Density-matrix bounds for H₂BCO as the C–O bond stretches, (5e, 5o)

The model geometry is planar C2v, with these bond lengths in Å: C–O 1.15; B–C 1.48; each B–H 1.20. Angles: O–C–B 180°, H1–B–C 117°. From there C–O is set to r = 1, 1.15, 1.4, 1.7, 2, 2.3 and 2.9 Å, the pieces moving rigidly. At each point H is the Coulomb Hamiltonian of 5 electrons in the 5 natural orbitals of a ²B₁ CASSCF/cc-pVDZ solution, with 8 inner orbitals (6 a₁, 1 b₁, 1 b₂) kept full. This finite model is defined by its integrals in double precision, and its lower bounds say nothing about the continuum.

Orbitals at 1.15 Å (C2v labels; main atomic weights):
1 (a₁): σ(C–O); O 2p 63%, C 2p 25%
2 (b₂): in-plane π(C–O); O 2p 69%, C 2p 30%
3 (b₁): mixed π; B 2p 50%, C 2p 33%
4 (b₂): in-plane π*(C–O); C 2p 62%, O 2p 28%
5 (a₁): σ*(C–O); C 2s 27%, C 2p 26%, O 2p 20%, non-valence 12%

E(r) is H's lowest doublet eigenvalue, in millihartree (mEh) from −138.551 hartree. The correlation energy will mean its depth below Φ, the high-spin determinant of these orbitals with most weight in that state. How do the lower bounds hold up along this path, and what do they prove about its shape?

Energy bounds are rounded outwards (lower ones down, upper ones up). The gaps and percentages that follow come from the printed numbers, and are rounded up where marked ≤.

⟨H⟩ is linear in the one- and two-electron density matrices (the moments), so its minimum under conditions that every state obeys is a lower bound, here certified in interval arithmetic. The minimizing moments are called the optimum. With annihilators a, occupations n = a†a and their total N, ⟨B†B⟩ ≥ 0 for any linear combination B of monomials aa (D), a†a† (Q) or a†a (G). For aaa (T1) or a†aa (T2), the three-electron terms cancel in ⟨B†B + BB†⟩ ≥ 0. With S_z = S = 1/2, the sum rules are ⟨X(N↑ − 3)⟩ = ⟨X(N↓ − 2)⟩ = ⟨XS₊⟩ = 0 for X = 1 or a†a.

Full CI gives the trial state Ψ (²B₁), which is numerically exact, so the gaps below are the lower bounds' own slack.
r | natural occupations | weight of Φ | correlation energy | E ≤
1 Å | 1.99 1.97 1.00 0.03 0.01 | 0.98 | 49.0 | 2.006
1.15 Å | 1.98 1.95 1.00 0.04 0.02 | 0.97 | 64.1 | −63.911
1.4 Å | 1.96 1.90 1.00 0.10 0.04 | 0.93 | 99.2 | 2.791
1.7 Å | 1.88 1.75 1.00 0.25 0.12 | 0.81 | 160 | 111.120
2 Å | 1.69 1.43 1.00 0.57 0.31 | 0.54 | 252 | 175.134
2.3 Å | 1.43 1.18 1.00 0.82 0.57 | 0.31 | 361 | 198.668
2.9 Å | 1.15 1.04 1.00 0.96 0.85 | 0.17 | 517 | 207.444
At 2 Å, 2.3 Å and 2.9 Å, Φ is a poor reference. It may lie well above the Hartree–Fock determinant, which would make the relative gaps there look smaller.

Lower bounds, with each gap as a share of the correlation energy:
r | DQ | DQG | DQG+T1 | DQG+T1+T2
1 Å | −91.6 (191%) | 1.317 (1.4%) | 1.755 (0.51%) | 2.004 (≤ 0.0041%)
1.15 Å | −199.2 (211%) | −65.132 (1.9%) | −64.460 (0.86%) | −63.929 (0.028%)
1.4 Å | −239 (244%) | −0.80 (3.6%) | 1.033 (1.8%) | 2.408 (0.39%)
1.7 Å | −293 (253%) | 101.55 (6.0%) | 107.16 (2.5%) | 109.720 (0.88%)
2 Å | −399 (228%) | 165.34 (3.9%) | 171.81 (1.3%) | 173.972 (0.46%)
2.3 Å | −484 (189%) | 193.35 (1.5%) | 197.306 (0.38%) | 198.243 (0.12%)
2.9 Å | −585 (153%) | 206.575 (0.17%) | 207.398 (0.0089%) | 207.426 (0.0035%)
mean seconds | 0.04 | 0.08 | 0.1 | 0.5

Next is the DQG optimum, uncertified. An eigenvalue is the least value of a condition's mean square over B with coefficients of norm 1 (– if above −10⁻⁵).
r | DQG gap | largest difference from Ψ's occupations | T1 eigenvalue | T2 eigenvalue | gap closed by T1
1 Å | 0.689 | 0.0012 | −0.00066 | −0.0011 | 64%
1.15 Å | 1.221 | 0.0026 | −0.0014 | −0.0021 | 55%
1.4 Å | 3.591 | 0.0090 | −0.0052 | −0.0078 | 51%
1.7 Å | 9.57 | 0.015 | −0.016 | −0.025 | 59%
2 Å | 9.794 | 0.068 | −0.026 | −0.044 | 66%
2.3 Å | 5.318 | 0.050 | −0.047 | −0.067 | 74%
2.9 Å | 0.869 | 0.027 | −0.038 | −0.065 | 95%

At 1.15 Å, Ψ has the leading weights |22100⟩ 0.969, |20120⟩ 0.017, |11111⟩ 0.0095 (digits are occupations of that point's natural orbitals, in order). The DQG optimum violates T2, for example on orbitals 1 [σ(C–O)], 4 [in-plane π*(C–O)] and 5 [σ*(C–O)]. Take B₁ = a†₄↓a₄↑a₁↑ and B₂ = a†₅↓a₅↑a₁↑ (braces are anticommutators).
rounded mean of | Ψ | DQG
{B₁†, B₁} = n₁↑n₄↑(1−n₄↓) + (1−n₁↑)(1−n₄↑)n₄↓ = n₄↓ + n₁↑n₄↑ − n₁↑n₄↓ − n₄↑n₄↓ | 0.0061 | 0.0064
{B₂†, B₂} = n₁↑n₅↑(1−n₅↓) + (1−n₁↑)(1−n₅↑)n₅↓ | 0.0006 | 0.0002
{B₁†, B₂} = [n₁↑ + (1−n₁↑)]a†₄↑a†₅↓a₅↑a₄↓ = a†₄↑a†₅↓a₅↑a₄↓ | −0.0019 | −0.0025
In the last column the cross term's size exceeds the Cauchy–Schwarz limit √(0.0064×0.0002) = 0.0011. For B = B₁ + 2B₂, ⟨B†B + BB†⟩ = 0.0064 + 4×0.0002 − 4×0.0025 = −0.0028, against 0.0009 in Ψ. Alone, this 2×2 block gives E ≥ −65.089, closing 3.5% of the gap.

That optimum also violates T1, for example on orbitals 2 [in-plane π(C–O)], 4 [in-plane π*(C–O)] and 5 [σ*(C–O)]. Take B₁ = a₅↑a₄↓a₂↑ and B₂ = a₅↓a₄↑a₂↑.
rounded mean of | Ψ | DQG
{B₁†, B₁} = n₂↑n₄↓n₅↑ + (1−n₂↑)(1−n₄↓)(1−n₅↑) = 1 − n₂↑ − n₄↓ − n₅↑ + n₂↑n₄↓ + n₂↑n₅↑ + n₄↓n₅↑ | 0.0061 | 0.0063
{B₂†, B₂} = n₂↑n₄↑n₅↓ + (1−n₂↑)(1−n₄↑)(1−n₅↓) | 0.0006 | 0.0003
{B₁†, B₂} = [n₂↑ + (1−n₂↑)]a†₄↓a†₅↑a₅↓a₄↑ = a†₄↓a†₅↑a₅↓a₄↑ | −0.0019 | −0.0025
In the last column the cross term's size exceeds the Cauchy–Schwarz limit √(0.0063×0.0003) = 0.0014. For B = B₁ + 2B₂, ⟨B†B + BB†⟩ = 0.0063 + 4×0.0003 − 4×0.0025 = −0.0025, against 0.0009 in Ψ. Alone, this 2×2 block gives E ≥ −65.099, closing 2.7% of the gap.

At 2 Å, where the DQG gap is largest in mEh, Ψ has the leading weights |22100⟩ 0.540, |20120⟩ 0.138, |21110⟩ 0.105. The DQG optimum violates T2, for example on orbitals 1 [σ(C–O)], 3 [π(B–C)], 4 [in-plane π*(C–O)] and 5 [σ*(C–O)]. Take B₁ = a†₅↓a₄↑a₃↓ and B₂ = a†₁↑a₄↑a₃↑.
rounded mean of | Ψ | DQG
{B₁†, B₁} = n₃↓n₄↑(1−n₅↓) + (1−n₃↓)(1−n₄↑)n₅↓ = n₅↓ + n₃↓n₄↑ − n₃↓n₅↓ − n₄↑n₅↓ | 0.130 | 0.122
{B₂†, B₂} = (1−n₁↑)n₃↑n₄↑ + n₁↑(1−n₃↑)(1−n₄↑) | 0.080 | 0.025
{B₁†, B₂} = [n₄↑ + (1−n₄↑)]a†₁↑a†₃↓a₅↓a₃↑ = a†₁↑a†₃↓a₅↓a₃↑ | 0.086 | 0.079
In the last column the cross term's size exceeds the Cauchy–Schwarz limit √(0.122×0.025) = 0.055. For B = B₁ − 2B₂, ⟨B†B + BB†⟩ = 0.122 + 4×0.025 − 4×0.079 = −0.094, against 0.106 in Ψ. Alone, this 2×2 block gives E ≥ 165.55, closing 2.1% of the gap.

That optimum also violates T1, for example on orbitals 1 [σ(C–O)], 3 [π(B–C)] and 5 [σ*(C–O)]. Take B₁ = a₅↓a₅↑a₃↑ and B₂ = a₅↑a₃↓a₁↑.
rounded mean of | Ψ | DQG
{B₁†, B₁} = n₃↑n₅↑n₅↓ + (1−n₃↑)(1−n₅↑)(1−n₅↓) = 1 − n₃↑ − n₅↑ − n₅↓ + n₃↑n₅↑ + n₃↑n₅↓ + n₅↑n₅↓ | 0.154 | 0.143
{B₂†, B₂} = n₁↑n₃↓n₅↑ + (1−n₁↑)(1−n₃↓)(1−n₅↑) | 0.052 | 0.024
{B₁†, B₂} = −[n₅↑ + (1−n₅↑)]a†₃↑a†₅↓a₃↓a₁↑ = −a†₃↑a†₅↓a₃↓a₁↑ | −0.086 | −0.079
In the last column the cross term's size exceeds the Cauchy–Schwarz limit √(0.143×0.024) = 0.059. For B = B₁ + 2B₂, ⟨B†B + BB†⟩ = 0.143 + 4×0.024 − 4×0.079 = −0.077, against 0.018 in Ψ. Alone, this 2×2 block gives E ≥ 165.53, closing 1.9% of the gap.

At 2.9 Å, Ψ has the leading weights |22100⟩ 0.168, |11111⟩ 0.160, |20120⟩ 0.146. The DQG optimum violates T1, for example on orbitals 1 [σ(C–O)], 2 [in-plane π(C–O)], 4 [in-plane π*(C–O)] and 5 [σ*(C–O)]. Take B₁ = a₅↓a₅↑a₂↑ and B₂ = a₅↑a₄↑a₁↓.
rounded mean of | Ψ | DQG
{B₁†, B₁} = n₂↑n₅↑n₅↓ + (1−n₂↑)(1−n₅↑)(1−n₅↓) = 1 − n₂↑ − n₅↑ − n₅↓ + n₂↑n₅↑ + n₂↑n₅↓ + n₅↑n₅↓ | 0.322 | 0.408
{B₂†, B₂} = n₁↓n₄↑n₅↑ + (1−n₁↓)(1−n₄↑)(1−n₅↑) | 0.051 | −0.002
{B₁†, B₂} = −[n₅↑ + (1−n₅↑)]a†₂↑a†₅↓a₄↑a₁↓ = −a†₂↑a†₅↓a₄↑a₁↓ | 0.106 | 0.097
The last column's −0.002 for B₂ is already impossible, and the cross term makes it worse. For B = B₁ − 3B₂, ⟨B†B + BB†⟩ = 0.408 − 9×0.002 − 6×0.097 = −0.192, against 0.145 in Ψ. Alone, this 2×2 block gives E ≥ 206.583, closing 0.9% of the gap.

One point's lower bound and another's upper bound enclose E(2.9 Å) − E(1.15 Å), which the trial energies put at 271.355.
conditions | at least | at most | width over that
DQG | 206.575 − (−63.911) = 270.486 | 207.444 − (−65.132) = 272.576 | 0.77%
DQG+T1 | 207.398 − (−63.911) = 271.309 | 207.444 − (−64.460) = 271.904 | 0.22%
DQG+T1+T2 | 207.426 − (−63.911) = 271.337 | 207.444 − (−63.929) = 271.373 | 0.013%
DQG proves that 1.15 Å is the lowest of these points in this orbital space, whereas DQ cannot rule out 1 Å, 1.4 Å, 1.7 Å, 2 Å, 2.3 Å or 2.9 Å.